Ising model on the tetragonal lattice of chains: how to share the energy among clusters

The infinite tetragonal lattice of chains consists of the integer points (x, y, z), with metric R² = 3x² + 3y² + z². Each site has a spin σ = ±1, and H = Σ J σᵢσⱼ, counting each pair once, with couplings labelled by symmetry class.

class | R² | example | pairs per site
1 | 1 | (0,0,0) to (0,0,1) | 1
2 | 3 | (0,0,0) to (1,0,0) | 2
3′ | 4 | (0,0,0) to (0,0,2), Δz = ±2 | 1

Bound the ground-state energy per site, E₀, for (J₁, J₂, J₃′) = (5, 2, 4), (−8, 3, 3) and (5, 2, 2).

With spatial averages C = ⟨σᵢσⱼ⟩, the energy per site is E = J₁C₁ + 2J₂C₂ + J₃′C₃′. If a cluster's energy ε averages to E over its symmetry images, then E₀ ≥ min ε. Equal shares divide each coefficient by the number of such terms in the cluster. Optimized shares, from a linear program, move weight between terms that are congruent under the lattice's symmetries. Consistent marginals also allow differences of congruent products that are not in H, which average to zero too. Every bound is checked exactly on all states. The clusters need not be nested, and a site's letter also stands for its value.

sites | cluster | terms in C₁, C₂, C₃′ | states up to symmetry
5 | a (0,0,−1), b (−1,0,0), c (0,0,0), d (1,0,0), e (0,0,1) | 2, 2, 1 | 18
6 | a (0,0,0), b (1,0,0), c (0,0,1), d (1,0,1), e (0,0,2), f (1,0,2) | 4, 3, 2 | 24
8 | a (0,0,−1), b (1,0,−1), c (0,0,0), d (1,0,0), e (0,0,1), f (1,0,1), g (0,0,2), k (1,0,2) | 6, 4, 4 | 76
12 | a (0,0,0), b (1,0,0), c (0,1,0), d (1,1,0), e (0,0,1), f (1,0,1), g (0,1,1), k (1,1,1), l (0,0,2), m (1,0,2), o (0,1,2), p (1,1,2) | 8, 12, 4 | 378
13 | a (0,0,−1), b (0,−1,0), c (−1,0,0), d (0,0,0), e (1,0,0), f (0,1,0), g (0,0,1), k (0,−1,2), l (−1,0,2), m (0,0,2), o (1,0,2), p (0,1,2), r (0,0,3) | 4, 8, 7 | 932

The 5-site cluster can be checked by hand. The table below lists its states up to symmetry and a flip of all spins, with their sums of the terms in C₁, C₂, C₃′, and their energies.
For (5, 2, 4), equal shares for (C₁, C₂, C₃′) are (5/2, 2, 4), which gives ε₁ ≥ −8.
For (−8, 3, 3), equal shares are (−4, 3, 3), which gives ε₂ ≥ −11.
For (5, 2, 2), equal shares are (5/2, 2, 2), which gives ε₃ ≥ −7.

abcde | sums of its terms | 2ε₁ | ε₂ | 2ε₃
+++++ | 2, 2, 1 | 26 | 1 | 22
++++− | 0, 2, −1 | 0 | 3 | 4
+++−+ | 2, 0, 1 | 18 | −5 | 14
+++−− | 0, 0, −1 | −8 | −3 | −4
++−++ | −2, −2, 1 | −10 | 5 | −14
++−+− | 0, −2, −1 | −16 | −9 | −12
++−−+ | −2, 0, 1 | −2 | 11 | −6
+−+−+ | 2, −2, 1 | 10 | −11 | 6
+−−−+ | −2, 2, 1 | 6 | 17 | 2

For (5, 2, 4), take σ = −1 only where 2x + 2y + z ≡ 0, 1 mod 4 (4-site cell). Its moments (C₁, C₂, C₃′) are (0, −1, −1), so E₀ ≤ −8. The table gives a lowest state of each cluster under equal shares, and its lower bounds. Gaps, in brackets, are relative to the ordering energy (a uniformly random configuration’s energy minus this one’s), 8. Consistent marginals gain nothing over optimized shares on these clusters. An entry “same” repeats the bound to its left.

sites | lowest state | equal | optimized
5 | ++−+− | −8 | same
6 | +−+−−+ | −8 | same
8 | +−−+−++− | −29/3 (21%) | −8
12 | +−−++−−+−++− | −8 | same
13 | +++−+++−−+−−− | −131/14 (17%) | −8

So E₀ = −8. On 8 sites equal shares pick +−−+−++−, which, averaged over the cluster's symmetries, gives ⟨ce⟩ = 1 but ⟨ac⟩ = −1, although these are congruent.

For (−8, 3, 3), take σ = −1 only where x + y ≡ 0 mod 2 (2-site cell). Its moments are (1, −1, 1), so E₀ ≤ −11. Gaps, in brackets, are relative to the ordering energy, 11. Consistent marginals gain nothing over optimized shares on these clusters.

sites | lowest state | equal | optimized
5 | +−+−+ | −11 | same
6 | +−+−+− | −11 | same
8 | +−+−−+−+ | −35/3 (6.1%) | −11
12 | +−−++−−++−−+ | −11 | same
13 | +−−+−−+++−++− | −85/7 (10%) | −11

So E₀ = −11.

For (5, 2, 2), take σ = −1 only where x + y + z ≡ 0 mod 2 (2-site cell). Its moments are (−1, −1, 1), so E₀ ≤ −7. Gaps, in brackets, are relative to the ordering energy, 7. Consistent marginals gain nothing over optimized shares on these clusters.

sites | lowest state | equal | optimized
5 | ++−++ | −7 | same
6 | +−−++− | −7 | same
8 | +−−+−++− | −23/3 (9.5%) | −7
12 | +−−+−++−+−−+ | −7 | same
13 | +++−+++−−+−−− | −111/14 (13%) | −7

So E₀ = −7.

The linear programs for the two largest clusters took 0.1 s on 12 sites and 0.3 s on 13 sites.